Which operators carry a lower bound: 6 electrons in 5 orbitals of ketene with its C2–O bond stretched to 1.75 Å

Ketene (C₂H₂O, SMILES C=C=O, with its heavy atoms numbered from the left), with its C2–O bond stretched from 1.16 to 1.75 Å. It lies in the yz plane. Bond lengths in Å: C1–C2 1.29. We keep 6 electrons in 5 localized RHF/6-31G orbitals, and freeze the other 16. Filled in the mean field: 1 = py(O), 2 = px(O), 3 = πx(C1–C2). Empty: 4 = py(C2), 5 = πx*(C1–C2).

Let a_p and b_p remove an up and a down electron from orbital p, and E_pq = a_p†a_q + b_p†b_q. Then H = Σ h_pq E_pq + ½ Σ (pq|rs) (E_pq E_rs − δ_qr E_ps) is defined by these rounded integrals, with h_pq = h_qp and (pq|rs) = (qp|rs) = (rs|pq). Any others are set to zero. That can drop small repulsion integrals, apart from their mean field, which we add to h. With that and the rounding, this H is only a model of the active space. Energies are in millihartree.
h11 = −2913, h22 = −2953, h33 = −1811, h44 = −1913, h55 = −1587, h14 = 229, h23 = −52, h25 = −162, h35 = 223
(11|11) = 715, (11|22) = 666, (11|33) = 223, (11|44) = 323, (11|55) = 251, (22|22) = 761, (22|33) = 218, (22|44) = 305, (22|55) = 249, (33|33) = 466, (33|44) = 423, (33|55) = 472, (44|44) = 583, (44|55) = 455, (55|55) = 501
(12|12) = 36, (14|14) = 46, (15|15) = 2, (23|23) = 2, (24|24) = 3, (25|25) = 16, (34|34) = 14, (35|35) = 142, (45|45) = 18
(11|14) = −113, (11|23) = 6, (11|25) = 64, (11|35) = −57, (22|14) = −104, (22|23) = 5, (22|25) = 80, (22|35) = −56, (33|14) = 43, (33|23) = −2, (33|25) = −29, (33|35) = 3, (44|14) = 55, (44|23) = 11, (44|25) = −15, (44|35) = −105, (55|14) = 43, (55|25) = −28, (55|35) = −14
(12|15) = 5, (12|24) = −9, (12|45) = −3, (13|34) = 3, (13|45) = −3, (14|23) = 2, (14|25) = −22, (14|35) = −11, (15|24) = −2, (15|34) = −3, (15|45) = 4, (23|35) = −17, (25|35) = −5, (34|45) = −14

E₀ is the lowest energy of this finite-basis H for 6 electrons with total spin 0. ⟨H⟩ is linear in the moments γ_pq = ⟨E_pq⟩ and Γ(pq|rs) = ⟨E_pq E_rs⟩ − δ_qr γ_ps, the spin-free one- and two-electron reduced density matrices (RDMs). As H is real, we can take the state to be real, with γ_pq = γ_qp and Γ(pq|rs) = Γ(rs|pq) = Γ(qp|sr). Minimizing ⟨H⟩ over all values of the moments that meet a chosen set of necessary conditions is a semidefinite program, and gives a lower bound (the variational 2-RDM method, or bootstrap).

Our operators are the excitations E_pq, the triplet excitations M_pq = √6 b_p†a_q, the singlet pairs S_pq = b_q a_p + b_p a_q, the triplet pairs T_pq = √6 a_q a_p, the hole pairs S† and T†, and c_p = √2 a_p and c†. The square roots only clear fractions. Averaging a state over all directions of its spin leaves γ and Γ unchanged, so we always do so, for trial states too. Then γ and Γ determine the averages of our operators' products. Normal ordering gives
⟨E_pq†E_rs⟩ = δ_pr γ_qs + Γ(qp|rs)
⟨M_pq†M_rs⟩ = 3δ_pr γ_qs − Γ(qp|rs) − 2Γ(qs|rp)
⟨S_pq†S_rs⟩ = Γ(pr|qs) + Γ(ps|qr)
⟨T_pq†T_rs⟩ = Γ(pr|qs) − Γ(ps|qr)
For holes, add 2δ_pq w_rs + 2δ_rs w_pq − δ_ps w_rq − δ_rq w_ps to each Γ(pq|rs), where w = δ − γ.

The N-representability conditions that we impose are:
- Sum rules, two for the number of electrons and one for the total spin: R = Σ γ_pp − 6, R_pq = Σ_r Γ(pq|rr) − 5γ_pq and V_pq = Σ_r Γ(pr|rq) + γ_pq are zero.
- Box bounds: 0 ≤ γ_pp ≤ 2, 0 ≤ Γ(pp|qq) ≤ 4, and any other γ is within ±1 and Γ within ±2.
- ⟨A†A⟩ ≥ 0 for each single operator A above.
- The square O†O has ⟨O†O⟩ ≥ 0 for every real combination O of the operators in a chosen basis, so that their moment matrix ⟨A†B⟩ is positive semidefinite. It has a block for each type of operator, and the constant 1 counts as type E. Complete blocks give the P (S, T), Q (S†, T†) and G (E, M) conditions.

This H is small enough to diagonalize, so we do that first. To make a trial state, we take the main kets of the exact lowest state, and optimize and round their amplitudes. This trial state, which we don't normalize, gives an upper bound. In its kets, pq creates the singlet pair a_p†b_q† + a_q†b_p†, and pp creates a_p†b_p†.
ψ = 500|11 22 33⟩ − 99|11 22 55⟩ − 22|22 33 44⟩ + 15|14 22 33⟩ − 9|11 22 44⟩ + 9|14 25 33⟩ − 8|11 23 55⟩ − 5|11 33 55⟩ − 4|13 22 45⟩ + 4|22 44 55⟩ − 3|11 22 35⟩ + 3|14 22 35⟩ − 3|14 22 55⟩ − 3|25 33 44⟩ + |14 33 55⟩ − |22 35 44⟩
Its energy is U ≈ −9092.759, and its correlation energy, counted from its first ket, is 33. The orbitals hold 1.99, 2.00, 1.92, 0.01 and 0.08 electrons. By the gap we mean U minus the lower bound, and by a gain or loss a rise or fall of the lower bound. We also use E₀ to judge our progress and decide when to stop.

We start with all 111 operators in the basis. The bound is then −9093.044, and the gap is 0.285. Adding the T1 and T2 conditions as well, ⟨O†O + OO†⟩ ≥ 0 for every cubic O, would leave 0.045. The question is which of our operators the bound needs, if we let the gap grow to a limit of about 5.9. Choices are made before rounding, and ties or very near ties are broken arbitrarily. Gains, losses and computed bounds follow from the rounded gaps, so a very small gain or loss shows as zero. Moments, matrix entries, weights and other diagnostics are each rounded from unrounded values, so they can disagree in the last digits, or show as zero when small. Numbers are computed in floating point unless they are called proved. Proved bounds are rounded outwards, and the windows between them come from the printed numbers, as do percentages. By the minimizer we mean the optimal moments, taken near their analytic centre if they aren't unique.

Leaving aside the smallest blocks:
block | operators | gap without it | gap with no other block
E | 26 | 6.74 | 38.1
M | 25 | 0.463 | 511
S | 15 | 0.828 | 1690
S† | 15 | 3.01 | 1441
T | 10 | 0.285 | 4401
T† | 10 | 1.742 | 4100

The dual solution is a certificate: it writes ⟨H⟩ as the bound plus nonnegative terms, such as weighted squares. A term's slack is its value in ψ, so the slacks add up to the gap and show where the bound, or ψ, falls short. In a tight certificate, an operator's square can therefore have a large weight only if the operator nearly annihilates ψ. A certificate's split into squares isn't unique, so squares that we quote in different places can come from different splits.

These are some of the certificate's main squares:
weight | operator | slack
352 | T12† + 0.15 T24† + 0.08 T15† + … | 0.01
190 | E35 + 0.2 E53 + 0.18 E33 − 0.4 + … | 0.07
156 | S11† − 0.34 S14† + 0.04 S44† + 0.03 S23† + … | 0.01
102 | E14 − 0.73 E25 + 0.4 E55 − 0.94 + … | 0.03
49 | S33† + 0.48 S35† − 0.28 S23† + 0.2 S55† + … | 0.02
24 | M55 + 0.89 M22 + 0.74 M44 + 0.73 M11 + … | 0.01
20 | S44 − 0.35 S35 + 0.33 S55 + 0.31 S14 + … | 0.01
16 | S55 + 0.35 S35 + 0.2 S33 − 0.13 S14 + … | 0.01
6.6 | M35 − 0.65 M25 + 0.41 M44 − 0.29 M23 + … | 0.01
Since T12† puts an electron into the nearly full px(O), it nearly annihilates ψ, and its square averages to only 0.0021 there.
To see why E35 and E53 go together, note that E35|11 22 55⟩ = E53|11 22 33⟩. These kets have amplitudes −99 and 500 in ψ, so they cancel in E35 + 0.2 E53. Its square averages to 0.0015 in ψ, against 0.077 for E35 alone.
Note that S11†|22 33 44⟩ = S44†|11 22 33⟩. These kets have amplitudes −22 and 500 in ψ, so they cancel in S11† + 0.044 S44†. Its square averages to 0.00032 in ψ, against 0.0080 for S11† alone.

Losses from leaving out sum rules instead: the R_pp → 0.000; the other R_pq → 0.000; the spin rules → 0.092; all but R → 0.859.

We first remove the whole of blocks T, c and c†, which leaves a gap of 0.285. We then try removing each operator in turn, and drop E12, E22, E32, E42, M12, M13, M33, M42, S12, S13, S15, S24, S25, S34, S45, S34†, T13† and T23†, which add little. That leaves a gap of 0.314. From here we remove one operator at a time. Removing an operator is like adding an infinite ε to its diagonal entry in the moment matrix. As ε grows, the bound falls at the rate Z, the operator's diagonal entry in the certificate's Gram matrix. But Z shrinks as other operators take over, at first over the range r = −Z/(dZ/dε). So Zr is a rough guide to the loss. It is usually too low, and far too low if the others can't take over fully. One extra solve gives Z and r for every operator, from the interior-point solver's Hessian on the central path at a barrier weight of gap/200. The first time, we try every removal by solving again. After that we try the four with the least Zr, five at random, and those that lost least when last tried. We take the one that loses least, and the tables show it with a random sample of the others that we tried.

Next we remove these, with the gap after each: M51 → 0.315; M24 → 0.317; E11 → 0.320; S22 → 0.327; M15 → 0.332; M43 → 0.337; M45 → 0.348; M21 → 0.350; M31 → 0.350; M34 → 0.350; M54 → 0.350; E23 → 0.361; S23 → 0.375; E51 → 0.395.

With 59 operators left, the gap is 0.395. We try 11 removals, and show 8.
operator | Z | r | Zr | loss
E15 | 3.4 | 0.0025 | 0.009 | 0.027
E21 | 8.3 | 0.0010 | 0.008 | 0.017
E52 | 0.24 | 1.2 | 0.29 | 0.523
S11 | 0.030 | 1.2 | 0.036 | 0.074
S14 | 3.3 | 0.0042 | 0.014 | 0.024
S55 | 3.2 | 0.0022 | 0.007 | 0.485
S35† | 12 | 0.0010 | 0.012 | 0.021
S55† | 2.3 | 0.18 | 0.41 | 0.537
We remove E21, which moves an electron from py(O) to px(O).

Next we remove these, with the gap after each: E31 → 0.419; E13 → 0.420; E54 → 0.426; E15 → 0.435; E45 → 0.449.

With 53 operators left, the gap is 0.449. We try 15 removals, and show 8.
operator | Z | r | Zr | loss
M22 | 22 | 0.0017 | 0.037 | 0.039
M23 | 2.6 | 0.0042 | 0.011 | 3.88
M41 | 0.030 | 1.5 | 0.045 | 0.072
M52 | 0.0086 | 2.2 | 0.019 | 0.029
S55 | 2.3 | 0.0030 | 0.007 | 22.87
S35† | 18 | 0.00094 | 0.017 | 0.060
T25† | 40 | 0.00054 | 0.022 | 4.02
T35† | 1.7 | 0.0054 | 0.009 | 0.021
We remove T35†, which puts a triplet pair into πx(C1–C2) and πx*(C1–C2).
The new minimizer has γ55 = 0.0802 (0.0784 in ψ) and γ23 = 0.0065 (0.0057 in ψ; coefficient −104 in ⟨H⟩, counting every term with this moment). For A = T25† and B = T35†,
⟨A†A⟩ = 6 − 3γ22 − 3γ55 + Γ(22|55) − Γ(25|52) = 0
⟨A†B⟩ = −3γ23 + Γ(23|55) − Γ(25|53) = −0.0032, ⟨B†B⟩ = 6 − 3γ33 − 3γ55 + Γ(33|55) − Γ(35|53) = 0.0015
So O = A + 0.8B has ⟨O†O⟩ = −0.0042, against 0.0014 in ψ.

With 52 operators left, the gap is 0.470. We try 11 removals, and show 5.
operator | Z | r | Zr | loss
M52 | 0.0066 | 2.7 | 0.018 | 0.028
S12† | 335 | 0.020 | 6.7 | 2.002
T14† | 58 | 0.000082 | 0.005 | 4.00
T34† | 1.8 | 0.22 | 0.40 | 8.38
T45† | 0.10 | 10 | 1.0 | 1.171
We remove M52, which moves an electron from px(O) to πx*(C1–C2) and flips its spin.

With 51 operators left, the gap is 0.498. We try 13 removals, and show 8.
operator | Z | r | Zr | loss
E43 | 0.023 | 0.91 | 0.021 | 0.037
E52 | 0.25 | 1.3 | 0.33 | 0.593
M23 | 1.4 | 0.0050 | 0.007 | 3.84
M25 | 15 | 0.0028 | 0.042 | 0.327
M44 | 29 | 0.0050 | 0.15 | 0.092
S15† | 9.4 | 0.0026 | 0.024 | 0.167
S35† | 4.3 | 0.0013 | 0.006 | 0.043
T25† | 28 | 0.00018 | 0.005 | 3.99
We remove E43, which moves an electron from πx(C1–C2) to py(C2). That makes S33† matter more: its loss rises from 0.483 to 0.639.
The new minimizer has Γ(34|34) = −0.061 (−0.034 in ψ; coefficient 14 in ⟨H⟩), Γ(34|43) = −0.0086 (−0.0074 in ψ; coefficient 14 in ⟨H⟩), γ33 = 1.92 and γ44 = 0.0096. For O = E34 + 0.03 E43,
⟨O†O⟩ = [γ44 + Γ(34|43)] + 0.0009[γ33 + Γ(34|43)] + 0.06Γ(34|34) = 0.00100 + 0.00172 − 0.00366 = −0.00094, against 0.00049 in ψ.

With 50 operators left, the gap is 0.535. We try 13 removals, and show 7.
operator | Z | r | Zr | loss
E33 | 24 | 0.0078 | 0.19 | 0.211
M22 | 29 | 0.0024 | 0.070 | 0.115
M23 | 1.4 | 0.0037 | 0.005 | 3.87
M35 | 4.4 | 0.0034 | 0.015 | 0.036
S23† | 43 | 0.0013 | 0.056 | 0.061
S55† | 3.0 | 0.49 | 1.5 | 1.158
T25† | 24 | 0.00022 | 0.005 | 3.99
We remove M35, which moves an electron from πx*(C1–C2) to πx(C1–C2) and flips its spin.
The new minimizer has Γ(15|34) = 0.04 (0.00 in ψ; coefficient −6 in ⟨H⟩) and Γ(13|54) = 0.005 (0.010 in ψ; coefficient −6 in ⟨H⟩). For A = M14, B = M35, C = M53 and D = M41,
⟨A†A⟩ = 3γ44 − 2Γ(11|44) − Γ(14|41) = 0.016
⟨A†B⟩ = −2Γ(13|54) − Γ(14|53) = 0.000, ⟨B†B⟩ = 3γ55 − 2Γ(33|55) − Γ(35|53) = 0.232
⟨A†C⟩ = −Γ(14|35) − 2Γ(15|34) = −0.123, ⟨B†C⟩ = −3Γ(35|35) = 1.142, ⟨C†C⟩ = 3γ33 − 2Γ(33|55) − Γ(35|53) = 5.76
⟨A†D⟩ = −3Γ(14|14) = 0.27, ⟨B†D⟩ = −Γ(14|35) − 2Γ(15|34) = −0.12, ⟨C†D⟩ = −2Γ(13|54) − Γ(14|53) = 0.00, ⟨D†D⟩ = 3γ11 − 2Γ(11|44) − Γ(14|41) = 5.96
So O = A − 0.9B + 0.2C − 0.1D has ⟨O†O⟩ = −0.042, against 0.018 in ψ.

With 49 operators left, the gap is 0.571. We try 13 removals, and show 8.
operator | Z | r | Zr | loss
E24 | 8.4 | 0.0019 | 0.016 | 0.021
E44 | 8.4 | 0.019 | 0.16 | 38.8
E53 | 7.9 | 0.38 | 3.0 | 5.77
M41 | 0.032 | 1.1 | 0.035 | 0.066
S55 | 3.1 | 0.0049 | 0.015 | 24.20
S12† | 367 | 0.026 | 10 | 2.79
T25† | 21 | 0.00027 | 0.006 | 4.00
T45† | 0.089 | 10 | 0.89 | 1.231
We remove E24, which moves an electron from py(C2) to px(O).
The new minimizer has Γ(24|43) = −0.0042 (0.000 in ψ; coefficient 0 in ⟨H⟩), γ44 = 0.0100, Γ(24|42) = −0.0088 and Γ(34|43) = −0.0092. For O = E24 + E34,
⟨O†O⟩ = [γ44 + Γ(24|42)] + [γ44 + Γ(34|43)] + 2Γ(24|43) = 0.0012 + 0.0008 − 0.0084 = −0.0064, against 0.0014 in ψ.

Next we remove E34, which leaves a gap of 0.592.

With 47 operators left, the gap is 0.592. We try 11 removals, and show 7.
operator | Z | r | Zr | loss
E55 | 27 | 0.0091 | 0.25 | 0.276
M25 | 5.1 | 0.0026 | 0.013 | 0.431
M32 | 0.30 | 0.10 | 0.030 | 0.258
M41 | 0.037 | 1.2 | 0.044 | 0.087
M53 | 0.0080 | 2.8 | 0.022 | 0.028
S11 | 0.027 | 1.1 | 0.030 | 0.063
T25† | 20 | 0.00029 | 0.006 | 4.00
We remove M53, which moves an electron from πx(C1–C2) to πx*(C1–C2) and flips its spin.
The new minimizer has Γ(11|44) = 0.0063 (0.0048 in ψ) and Γ(15|34) = 0.037 (0.004 in ψ; coefficient −6 in ⟨H⟩). For A = M14, B = M32, C = M41 and D = M53,
⟨A†A⟩ = 3γ44 − 2Γ(11|44) − Γ(14|41) = 0.0146
⟨A†B⟩ = −2Γ(13|24) − Γ(14|23) = 0.0164, ⟨B†B⟩ = 3γ22 − 2Γ(22|33) − Γ(23|32) = 0.23
⟨A†C⟩ = −3Γ(14|14) = 0.276, ⟨B†C⟩ = −2Γ(12|34) − Γ(14|32) = 0.00, ⟨C†C⟩ = 3γ11 − 2Γ(11|44) − Γ(14|41) = 5.96
⟨A†D⟩ = −Γ(14|35) − 2Γ(15|34) = −0.122, ⟨B†D⟩ = −3Γ(23|53) = 0.00, ⟨C†D⟩ = −2Γ(13|54) − Γ(14|53) = −0.01, ⟨D†D⟩ = 3γ33 − 2Γ(33|55) − Γ(35|53) = 5.76
So O = A − 0.1B − 0.05C + 0.02D has ⟨O†O⟩ = −0.0016, against 0.0038 in ψ.

With 46 operators left, the gap is 0.620. We try 13 removals, and show 7.
operator | Z | r | Zr | loss
E14 | 89 | 0.023 | 2.0 | 48.8
E25 | 71 | 0.0072 | 0.51 | 0.974
S11 | 0.031 | 1.1 | 0.034 | 0.078
S33† | 78 | 0.043 | 3.4 | 69.8
S35† | 3.3 | 0.0038 | 0.013 | 0.138
T14† | 51 | 0.00012 | 0.006 | 4.00
T25† | 19 | 0.00032 | 0.006 | 4.00
We remove S11, which takes a singlet pair from py(O).
The new minimizer has Γ(34|34) = −0.0612 (−0.034 in ψ; coefficient 14 in ⟨H⟩), Γ(11|11) = 1.99, Γ(13|13) = 0.00, Γ(14|14) = −0.095, Γ(15|15) = −0.004, Γ(33|33) = 1.92, Γ(35|35) = −0.380, Γ(44|44) = 0.0055, Γ(45|45) = 0.0090 and Γ(55|55) = 0.078. For O = S44 + 0.5 S55 + 0.14 S33 + 0.05 S11,
⟨O†O⟩ = 2Γ(44|44) + 0.5Γ(55|55) + 0.0392Γ(33|33) + 0.005Γ(11|11) + 2Γ(45|45) + 0.56Γ(34|34) + 0.2Γ(14|14) + 0.28Γ(35|35) + 0.1Γ(15|15) + 0.028Γ(13|13) = 0.1352 (diagonal) − 0.1421 (cross terms) = −0.0069, against 0.0032 in ψ.

With 45 operators left, the gap is 0.698. We try 12 removals, and show 9.
operator | Z | r | Zr | loss
E35 | 185 | 0.018 | 3.3 | 61.8
M14 | 16 | 0.0043 | 0.069 | 4.24
M41 | 0.036 | 1.1 | 0.040 | 0.081
S14 | 4.6 | 0.010 | 0.046 | 0.560
S55 | 4.0 | 0.0057 | 0.023 | 24.60
S15† | 20 | 0.0048 | 0.10 | 45.2
S35† | 3.5 | 0.0039 | 0.014 | 0.108
T14† | 51 | 0.00014 | 0.007 | 3.99
T45† | 0.094 | 10 | 0.94 | 1.274
We remove M41, which moves an electron from py(O) to py(C2) and flips its spin. That makes S44† matter more: its loss rises from 8.65 to 11.97.
The new minimizer has Γ(15|54) = 0.0016 (−0.0019 in ψ; coefficient 8 in ⟨H⟩) and Γ(13|24) = −0.010 (0.000 in ψ; coefficient 0 in ⟨H⟩). For A = M14, B = M55, C = M32 and D = M41,
⟨A†A⟩ = 3γ44 − 2Γ(11|44) − Γ(14|41) = 0.0147
⟨A†B⟩ = −Γ(14|55) − 2Γ(15|54) = −0.0066, ⟨B†B⟩ = 3γ55 − 3Γ(55|55) = 0.006
⟨A†C⟩ = −2Γ(13|24) − Γ(14|23) = 0.031, ⟨B†C⟩ = −Γ(23|55) − 2Γ(25|53) = −0.002, ⟨C†C⟩ = 3γ22 − 2Γ(22|33) − Γ(23|32) = 0.23
⟨A†D⟩ = −3Γ(14|14) = 0.293, ⟨B†D⟩ = −Γ(14|55) − 2Γ(15|54) = −0.01, ⟨C†D⟩ = −2Γ(12|34) − Γ(14|32) = 0.00, ⟨D†D⟩ = 3γ11 − 2Γ(11|44) − Γ(14|41) = 5.96
So O = A + 0.5B − 0.1C − 0.05D has ⟨O†O⟩ = −0.0080, against 0.0052 in ψ.

With 44 operators left, the gap is 0.779. We try 11 removals, and show 8.
operator | Z | r | Zr | loss
E33 | 26 | 0.013 | 0.34 | 0.311
E44 | 9.0 | 0.021 | 0.19 | 54.1
M11 | 27 | 0.012 | 0.32 | 0.226
M14 | 5.1 | 0.011 | 0.056 | 16.07
S55 | 4.4 | 0.0056 | 0.025 | 24.62
S35† | 3.6 | 0.0045 | 0.016 | 0.117
S44† | 0.40 | 8.9 | 3.6 | 11.97
T14† | 46 | 0.00017 | 0.008 | 4.00
We remove S35†, which puts a singlet pair into πx(C1–C2) and πx*(C1–C2). That makes the constant matter more: its loss rises from 0.330 to 59.6.
The new minimizer has Γ(23|25) = 0.008 (0.000 in ψ; coefficient 0 in ⟨H⟩). For A = S22† and B = S35†,
⟨A†A⟩ = 4 − 4γ22 + 2Γ(22|22) = 0.001
⟨A†B⟩ = 2Γ(23|25) = 0.016, ⟨B†B⟩ = 2 − γ33 − γ55 + Γ(33|55) + Γ(35|53) = 0.003
So O = A − 0.9B has ⟨O†O⟩ = −0.025, against 0.0023 in ψ.

With 43 operators left, the gap is 0.896. We try 16 removals, and show 5.
operator | Z | r | Zr | loss
M11 | 27 | 0.013 | 0.35 | 0.305
M22 | 21 | 0.0043 | 0.090 | 0.202
M44 | 43 | 0.040 | 1.7 | 6.95
S14 | 3.2 | 0.010 | 0.032 | 24.60
S33 | 0.34 | 0.48 | 0.16 | 0.544
We remove M22, which flips the spin in px(O).
The new minimizer has Γ(12|24) = −0.063 (−0.057 in ψ; coefficient −18 in ⟨H⟩) and Γ(11|44) = 0.010 (0.005 in ψ). For A = M14, B = M44, C = M22 and D = M32,
⟨A†A⟩ = 3γ44 − 2Γ(11|44) − Γ(14|41) = 0.0153
⟨A†B⟩ = −3Γ(14|44) = 0.0127, ⟨B†B⟩ = 3γ44 − 3Γ(44|44) = 0.0156
⟨A†C⟩ = −2Γ(12|24) − Γ(14|22) = −0.0019, ⟨B†C⟩ = −Γ(22|44) − 2Γ(24|42) = −0.0086, ⟨C†C⟩ = 3γ22 − 3Γ(22|22) = 0.012
⟨A†D⟩ = −2Γ(13|24) − Γ(14|23) = 0.037, ⟨B†D⟩ = −Γ(23|44) − 2Γ(24|43) = 0.008, ⟨C†D⟩ = −3Γ(22|23) = −0.029, ⟨D†D⟩ = 3γ22 − 2Γ(22|33) − Γ(23|32) = 0.23
So O = A − 0.9B − 0.8C − 0.2D has ⟨O†O⟩ = −0.0086, against 0.012 in ψ.

Next we remove M11, which leaves a gap of 1.268.

With 41 operators left, the gap is 1.268. We try 14 removals, and show 8.
operator | Z | r | Zr | loss
E41 | 0.61 | 1.4 | 0.85 | 1.82
E52 | 0.30 | 1.3 | 0.39 | 0.685
M32 | 0.25 | 0.23 | 0.058 | 7.95
S33 | 0.35 | 0.38 | 0.13 | 0.539
S35 | 8.0 | 0.035 | 0.28 | 80.0
S14† | 23 | 0.085 | 2.0 | 62.8
T24† | 53 | 0.039 | 2.1 | 34.6
T45† | 0.11 | 12 | 1.3 | 1.91
We remove S33, which takes a singlet pair from πx(C1–C2). That makes E53 matter more: its loss rises from 19.56 to 41.1.
The new minimizer has Γ(45|45) = −0.015 (0.007 in ψ; coefficient 18 in ⟨H⟩), Γ(34|34) = −0.09 (−0.03 in ψ; coefficient 14 in ⟨H⟩), Γ(33|33) = 1.92, Γ(35|35) = −0.38, Γ(44|44) = 0.010 and Γ(55|55) = 0.075. For O = S55 + 0.9 S44 + 0.2 S33,
⟨O†O⟩ = 2Γ(55|55) + 1.62Γ(44|44) + 0.08Γ(33|33) + 3.6Γ(45|45) + 0.8Γ(35|35) + 0.72Γ(34|34) = 0.150 + 0.016 + 0.154 − 0.054 − 0.304 − 0.065 = −0.103, against 0.010 in ψ.

Next we remove E52, which leaves a gap of 2.518.

With 39 operators left, the gap is 2.518. We try 12 removals, and show 8.
operator | Z | r | Zr | loss
E41 | 0.74 | 1.3 | 1.0 | 2.19
M14 | 3.9 | 0.031 | 0.12 | 15.97
S12† | 387 | 0.090 | 35 | 65.1
S33† | 73 | 0.33 | 24 | 147.9
S55† | 3.2 | 2.6 | 8.3 | 51.5
T14† | 43 | 0.00059 | 0.025 | 3.99
T25† | 13 | 0.0019 | 0.025 | 3.99
T45† | 0.19 | 17 | 3.2 | 5.26
We remove E41, which moves an electron from py(O) to py(C2).
The new minimizer has Γ(14|25) = 0.143 (0.07 in ψ; coefficient −44 in ⟨H⟩), Γ(14|35) = 0.14 (0.04 in ψ; coefficient −22 in ⟨H⟩), Γ(25|53) = −0.013 (−0.005 in ψ; coefficient −10 in ⟨H⟩), γ11 = 1.98, γ55 = 0.079, Γ(14|41) = 0.00, Γ(25|52) = −0.074 and Γ(35|53) = 0.00. For O = E25 + 0.3 E35 − 0.1 E41,
⟨O†O⟩ = [γ55 + Γ(25|52)] + 0.09[γ55 + Γ(35|53)] + 0.01[γ11 + Γ(14|41)] + 0.6Γ(25|53) − 0.2Γ(14|25) − 0.06Γ(14|35) = 0.0050 + 0.0071 + 0.0198 − 0.0078 − 0.0286 − 0.0084 = −0.0129, against 0.011 in ψ.

Every removal that we try now would take the gap past our limit, so we stop. A check of all the removals shows that the cheapest, of T14†, would raise it to 8.70. We end with these 38 operators, for which the bound is −9097.47 and the gap is 4.71:
Block E: 1, E14, E25, E33, E35, E44, E53, E55
Block M: M14, M23, M25, M32, M44, M55
Block S: S14, S35, S44, S55
Block S†: all but S34† and S35†
Block T†: all but T13†, T23† and T35†

Losses don't add. Two operators that can stand in for each other lose more together than the sum, and two that need each other lose less. We try a random 40 of the 418 pairs that share an orbital or a block. These are the three that lose most relative to the sum, the two that lose least, and two more at random:
A | B | without A | without B | without both
E14 | S14† | 86.7 | 89.4 | 799
E25 | S12† | 6.99 | 234.6 | 640
E25 | S25† | 6.99 | 140.5 | 644
E35 | S55 | 291.1 | 28.3 | 315
S13† | S15† | 106.8 | 49.7 | 111.3
S25† | S45† | 140.5 | 105.5 | 244.8
T12† | T45† | 94.0 | 77.0 | 94.0

The sum-of-squares certificate for the conditions that we chose, rounded to rational numbers and verified in exact arithmetic, proves E₀ ≥ −9097.47. These are some of its main squares:
weight | operator | slack
396 | S12† − 0.16 S24† + 0.13 S15† − 0.03 S45† + … | 0.19
322 | T12† + 0.16 T24† + 0.09 T15† − 0.03 T45† + … | 0.46
204 | S11† − 0.32 S14† + 0.06 S44† + … | 0.39
193 | E35 + 0.39 E33 + 0.34 E55 − 0.77 + … | 0.41
84 | E14 + 0.41 E33 + 0.41 E55 − 0.94 + … | 1.19
79 | S33† + 0.2 S55† − 0.12 S25† + 0.04 S44† + … | 0.25
Note that S12†|14 25 33⟩ = S45†|11 22 33⟩. These kets have amplitudes 9 and 500 in ψ, so they cancel in S12† − 0.018 S45†. Its square averages to 0.000090 in ψ, against 0.00070 for S12† alone.

With the trial state, we have proved −9097.47 ≤ E₀ ≤ −9092.75, a window of 4.72, or 14% of ψ's correlation energy. Our earlier diagonalization gave E₀ ≈ −9092.80, so the lower bound is off by 4.67 and the upper by 0.05.